Interstitial ordering on the stacked triangular lattice, with V₁, V₂, V₃ and V₄

The infinite stacked triangular lattice consists of the integer points (x, y, z), with metric R² = x² + xy + y² + 2z². Each site has an occupation n = 0 or 1, and H = Σ V nᵢnⱼ, counting each pair once, with couplings labelled by symmetry class. The particles model guest atoms in the galleries of a layered host, ignoring any lower symmetry of the host.

class | R² | example | pairs per site
1 | 1 | (0,0,0) to (1,0,0) | 3
2 | 2 | (0,0,0) to (0,0,1) | 1
3 | 3 | (0,0,0) to (1,0,1), Δz = ±1 | 6
4 | 4 | (0,0,0) to (2,0,0) | 3

Bound the least energy per site E₀ at each filling θ from 0 to 1/2, for (V₁, V₂, V₃, V₄) = (8, 3, 4, 4), (10, 3, 1, 3), (3, −1, 1, 1), (3, 1, 2, −2), (5, 1, 2, −1) and (6, 5, 1, −6).

With spatial averages θ = ⟨n⟩ and P = ⟨nᵢnⱼ⟩, the energy per site is E = 3V₁P₁ + V₂P₂ + 6V₃P₃ + 3V₄P₄. An inequality that holds in every state of a small cluster can be averaged over all the cluster's symmetry images. That makes it a linear constraint on these moments in any configuration, periodic or not. Below, a, b, c, … are the values on a cluster's sites, in order, and brackets give the classes of their pairs. Coexisting domains of two structures attain the chord between their points (θ, E). Kanamori's method proves a chord to be E₀ by writing E minus the chord as a sum of nonnegative terms.

For (8, 3, 4, 4), E = 24P₁ + 3P₂ + 24P₃ + 12P₄. A search of periodic cells suggests these structures, with moments (θ, P₁, P₂, P₃, P₄):
I: the empty lattice; (0, 0, 0, 0, 0); E = 0
II: particles only where 2x − 2y + 3z ≡ 0 mod 6 (6-site cell); (1/6, 0, 0, 0, 0); E = 0
III: particles only where x − y ≡ 0 mod 3 (3-site cell); (1/3, 0, 1/3, 0, 0); E = 1
IV: particles only where 2x − 2y + 3z ≡ 0, 1, 3 mod 6 (6-site cell); (1/2, 1/6, 1/3, 1/6, 1/6); E = 11

Chord I–II is exact, as E = 24P₁ + 3P₂ + 24P₃ + 12P₄ ≥ 0.
On the 6-site cluster a (0,0,0), b (1,0,0), c (0,1,0), d (0,0,1), e (1,0,1), f (0,1,1) [ab, ac, bc, de, df, ef in class 1; ad, be, cf in 2; ae, af, bd, bf, cd, ce in 3], the integer N = a+b+c+d+e+f has ⟨N⟩ = 6θ and ⟨N²⟩ = 6θ + 12P₁ + 6P₂ + 12P₃, so (N−1)(N−2) ≥ 0 gives L₁ = 1 − 6θ + 6P₁ + 3P₂ + 6P₃ ≥ 0.
Chord II–III is exact, as E − (6θ − 1) = L₁ + 18P₁ + 18P₃ + 12P₄ ≥ 0.
On the equilateral triangle a (0,0,0), b (2,0,0), c (0,2,0) [all pairs in class 4], (a+b+c−1)(a+b+c−2) ≥ 0 gives L₂ = 1 − 3θ + 3P₄ ≥ 0.
On (0,0,0), (0,1,0), (1,0,1) [ab in 1; ac, bc in 3], (a+b+c−1)(a+b+c−2) ≥ 0 gives L₃ = 1 − 3θ + P₁ + 2P₃ ≥ 0.
On (0,0,0), (1,0,0), (0,1,0) [all pairs in class 1], (a+b+c−1)(a+b+c−2) ≥ 0 gives L₄ = 1 − 3θ + 3P₁ ≥ 0.
On the sites of L₁, N = a+b+c+d+e+f has ⟨N⟩ = 6θ and ⟨N²⟩ = 6θ + 12P₁ + 6P₂ + 12P₃, so (N−2)(N−3) ≥ 0 gives L₅ = 1 − 4θ + 2P₁ + P₂ + 2P₃ ≥ 0.
Chord III–IV is exact, as E − (60θ − 19) = 4L₂ + 9L₃ + 3L₄ + 3L₅ ≥ 0.

So at chemical potential μ the ground state has θ = 1/6 for 0 < μ < 6 and θ = 1/3 for 6 < μ < 60. A linear program at fixed θ also bounds E₀, starting from the range that the one-site moment leaves each term alone (Fréchet's inequalities). The table gives its bound at the θ of II, III and IV as larger clusters are admitted, and the worst gap there, relative to the 6 by which III beats a random arrangement with the same θ, which has E = 7.

θ | 1/6 | 1/3 | 1/2 | gap
each term alone (Fréchet) | 0 | 0 | 0 | 183%
plus L on ≤ 3 sites | 0 | 0 | 10 | 17%
plus L on ≤ 6 sites | 0 | 1 | 11 | 0

For (10, 3, 1, 3), E = 30P₁ + 3P₂ + 6P₃ + 9P₄. The candidates are:
I: θ = 0, E = 0
II: θ = 1/6, E = 0
V: particles only where x − y − z ≡ 0 mod 3 (3-site cell); (1/3, 0, 0, 1/6, 0); E = 1
VI: particles only where 2x + y + 2z ≡ 0, 1 mod 4 (4-site cell); (1/2, 1/6, 0, 1/3, 1/6); E = 17/2

Chord I–II is exact, as E = 30P₁ + 3P₂ + 6P₃ + 9P₄ ≥ 0.
Chord II–V is exact, as E − (6θ − 1) = L₁ + 24P₁ + 9P₄ ≥ 0.
Chord V–VI is exact, as E − (45θ − 14) = 3L₂ + 8L₄ + 3L₅ ≥ 0.
So θ = 1/6 for 0 < μ < 6 and θ = 1/3 for 6 < μ < 45.

For (3, −1, 1, 1), E = 9P₁ − P₂ + 6P₃ + 3P₄. The candidates are:
I: θ = 0, E = 0
III: θ = 1/3, E = −1/3
VII: vacancies only where x − y ≡ 0 mod 3 (3-site cell); (2/3, 1/3, 2/3, 1/3, 1/3); E = 16/3

On (0,0,0), (0,0,1) [in class 2], L₆ = ⟨b(1−a)⟩ = θ − P₂ ≥ 0.
Chord I–III is exact, as E + θ = L₆ + 9P₁ + 6P₃ + 3P₄ ≥ 0.
Chord III–VII is exact, as E − (17θ − 6) = L₂ + 3L₃ + 2L₄ + L₆ ≥ 0.
So θ = 1/3 for −1 < μ < 17.

For (3, 1, 2, −2), E = 9P₁ + P₂ + 12P₃ − 6P₄. The candidates are:
I: θ = 0, E = 0
VIII: particles only at (0,0,0), with periods (2,0,0), (0,2,0), (0,0,2) (8-site cell); (1/8, 0, 0, 0, 1/8); E = −3/4
IX: particles only at (0,0,0), with periods (0,0,1), (2,0,0), (0,2,0) (4-site cell); (1/4, 0, 1/4, 0, 1/4); E = −5/4
X: particles only at (0,0,0), (1,1,0), (0,0,1), with periods (2,0,0), (0,2,0), (0,0,2) (8-site cell); (3/8, 1/12, 1/4, 1/12, 3/8); E = −1/4
XI: particles only where y ≡ 0 mod 2 (2-site cell); (1/2, 1/6, 1/2, 1/6, 1/2); E = 1

On (0,0,0), (2,0,0) [in class 4], L₇ = ⟨b(1−a)⟩ = θ − P₄ ≥ 0.
Chord I–VIII is exact, as E + 6θ = 6L₇ + 9P₁ + P₂ + 12P₃ ≥ 0.
On a (0,0,0), b (1,0,0), c (2,0,0), d (0,1,0), e (1,1,0), f (0,0,1), g (1,0,1), k (0,1,1), l (1,1,1), add these lines, whose means follow the arrows:
  2c − (b + d + e + f + g + k + l) → −5θ
  2ad + ab + bd + be + ce + de + fg + fk + gk + gl + kl → 12P₁
  af + bg + dk + el → 4P₂
  2ak + ag + bf + bk + bl + cl + df + dg + dl + eg + ek → 12P₃
  −3ac → −3P₄
  fl − cd → 0, in a further class 3′, with R² = 3
  ef − ck → 0, in a further class 5, with R² = 5
Over 2⁹ states the least sum is −1, so L₈ = 1 − 5θ + 12P₁ + 4P₂ + 12P₃ − 3P₄ ≥ 0.
Chord VIII–IX is exact, as E − (−4θ − 1/4) = (21/4)L₇ + (1/4)L₈ + 6P₁ + 9P₃ ≥ 0.
On (0,0,0), (2,0,0), (0,1,0) [ac in 1; bc in 3′; ab in 4], (a−b+c)(a−b+c−1) ≥ 0 gives θ + P₁ − P₄ − P₃′ ≥ 0. On the tetrahedron a (0,0,0), b (1,1,0), c (1,0,1), d (0,1,1) [cd in 1; ac, ad, bc, bd in 3; ab in 3′], N = a+b+c+d has ⟨N⟩ = 4θ and ⟨N²⟩ = 4θ + 2P₁ + 8P₃ + 2P₃′, so (N−1)(N−2) ≥ 0 gives 1 − 4θ + P₁ + 4P₃ + P₃′ ≥ 0. Adding these two cancels P₃′ and leaves L₉ = 1 − 3θ + 2P₁ + 4P₃ − P₄ ≥ 0.
On a (0,0,0), b (1,0,0), c (2,0,0), d (0,1,0), e (1,1,0), add:
  −2(b + d + e) → −6θ
  2(ad + bd + be + ce + de) + ab + bc → 12P₁
  −2ac → −2P₄
Over 2⁵ states the least sum is −2, so L₁₀ = 1 − 3θ + 6P₁ − P₄ ≥ 0.
On the sites of L₈, add:
  2c − 2(b + d + e + f + g + k + l) → −12θ
  2ad + ab + bd + be + ce + de + fg + fk + gk + gl + kl → 12P₁
  af + bg + dk + el → 4P₂
  2ak + ag + bf + bk + bl + cl + df + dg + dl + eg + ek → 12P₃
  −4ac → −4P₄
  fl − cd → 0, in class 3′
  ef − ck → 0, in class 5
Over 2⁹ states the least sum is −3, so L₁₁ = 3 − 12θ + 12P₁ + 4P₂ + 12P₃ − 4P₄ ≥ 0.
Chord IX–X is exact, as E − (8θ − 13/4) = (5/2)L₇ + (9/4)L₉ + (1/4)L₁₀ + (1/4)L₁₁ ≥ 0.
On the sites of L₈, add:
  c − 3(b + d + e + f + g + k + l) → −20θ
  2ad + ab + bd + be + ce + de + fg + fk + gk + gl + kl → 12P₁
  af + bg + dk + el → 4P₂
  2cl + ag + ak + bf + bk + bl + df + dg + dl + eg + ek → 12P₃
  −4ac → −4P₄
  fl − cd → 0, in class 3′
  ef − al → 0, in class 5
Over 2⁹ states the least sum is −6, so L₁₂ = 3 − 10θ + 6P₁ + 2P₂ + 6P₃ − 2P₄ ≥ 0.
Chord X–XI is exact, as E − (10θ − 4) = (5/2)L₇ + (9/4)L₉ + (1/4)L₁₀ + (1/2)L₁₂ ≥ 0.
So θ = 1/8 for −6 < μ < −4, θ = 1/4 for −4 < μ < 8 and θ = 3/8 for 8 < μ < 10. At θ = 1/2 the linear program's bound, with Fréchet's inequalities always kept, drops from 1 to 5/6 without L₁₂. No other single L matters there.

For (5, 1, 2, −1), E = 15P₁ + P₂ + 12P₃ − 3P₄. The candidates are:
I: θ = 0, E = 0
VIII: θ = 1/8, E = −3/8
IX: θ = 1/4, E = −1/2
III: θ = 1/3, E = 1/3
XI: θ = 1/2, E = 7/2

Chord I–VIII is exact, as E + 3θ = 3L₇ + 15P₁ + P₂ + 12P₃ ≥ 0.
Chord VIII–IX is exact, as E − (−θ − 1/4) = (9/4)L₇ + (1/4)L₈ + 12P₁ + 9P₃ ≥ 0.
On a (0,0,0), b (1,0,0), c (2,0,0), d (0,1,0), e (0,2,0), f (1,0,1), g (1,1,1) [ab, ad, bc, bd, de, fg in 1; bf in 2; af, bg, cf, cg, df, dg, eg in 3; be, cd in 3′; ac, ae, ce in 4; ag, ef in 5], N = a+b+c+d−e+f+g has ⟨N⟩ = 5θ and ⟨N²⟩ = 7θ + 8P₁ + 2P₂ + 10P₃ − 2P₄, so (N−1)(N−2) ≥ 0 gives L₁₃ = 1 − 4θ + 4P₁ + P₂ + 5P₃ − P₄ ≥ 0.
Chord IX–III is exact, as E − (10θ − 3) = (7/4)L₉ + (1/4)L₁₀ + L₁₃ + 6P₁ ≥ 0.
On a (0,0,0), b (1,0,0), c (2,0,0), d (0,1,0), e (1,0,1), f (1,1,1), add:
  −(a + c) − 3(b + e) − 4(d + f) → −16θ
  3ad + 2(bd + ef) + ab + bc → 9P₁
  be → P₂
  3(cf + df) + 2(bf + de) + ae + ce → 12P₃
  −2ac → −2P₄
Over 2⁶ states the least sum is −5, so L₁₄ = 5 − 16θ + 9P₁ + P₂ + 12P₃ − 2P₄ ≥ 0.
Chord III–XI is exact, as E − (19θ − 6) = L₁₀ + L₁₄ ≥ 0.
So θ = 1/8 for −3 < μ < −1, θ = 1/4 for −1 < μ < 10 and θ = 1/3 for 10 < μ < 19.

For (6, 5, 1, −6), E = 18P₁ + 5P₂ + 6P₃ − 18P₄. The candidates are:
I: θ = 0, E = 0
VIII: θ = 1/8, E = −9/4
XII: particles only at (0,0,0), with periods (1,0,1), (1,0,−1), (0,2,0) (4-site cell); (1/4, 0, 0, 1/12, 1/4); E = −4
XIII: particles only at (0,0,0), (0,1,0), (1,1,1), with periods (2,0,0), (0,2,0), (0,0,2) (8-site cell); (3/8, 1/12, 0, 1/6, 3/8); E = −17/4
XIV: particles only where y + z ≡ 0 mod 2 (2-site cell); (1/2, 1/6, 0, 1/3, 1/2); E = −4

Chord I–VIII is exact, as E + 18θ = 18L₇ + 18P₁ + 5P₂ + 6P₃ ≥ 0.
Chord VIII–XII is exact, as E − (−14θ − 1/2) = (33/2)L₇ + (1/2)L₈ + 12P₁ + 3P₂ ≥ 0.
Chord XII–XIII is exact, as E − (−2θ − 7/2) = 14L₇ + 2L₁₀ + (1/2)L₁₁ + 3P₂ ≥ 0.
Chord XIII–XIV is exact, as E − (2θ − 5) = 14L₇ + 2L₁₀ + L₁₂ + 3P₂ ≥ 0.
So θ = 1/8 for −18 < μ < −14, θ = 1/4 for −14 < μ < −2 and θ = 3/8 for −2 < μ < 2.

The searches whose results were kept took 0.8 s, with candidate clusters and inequalities already listed.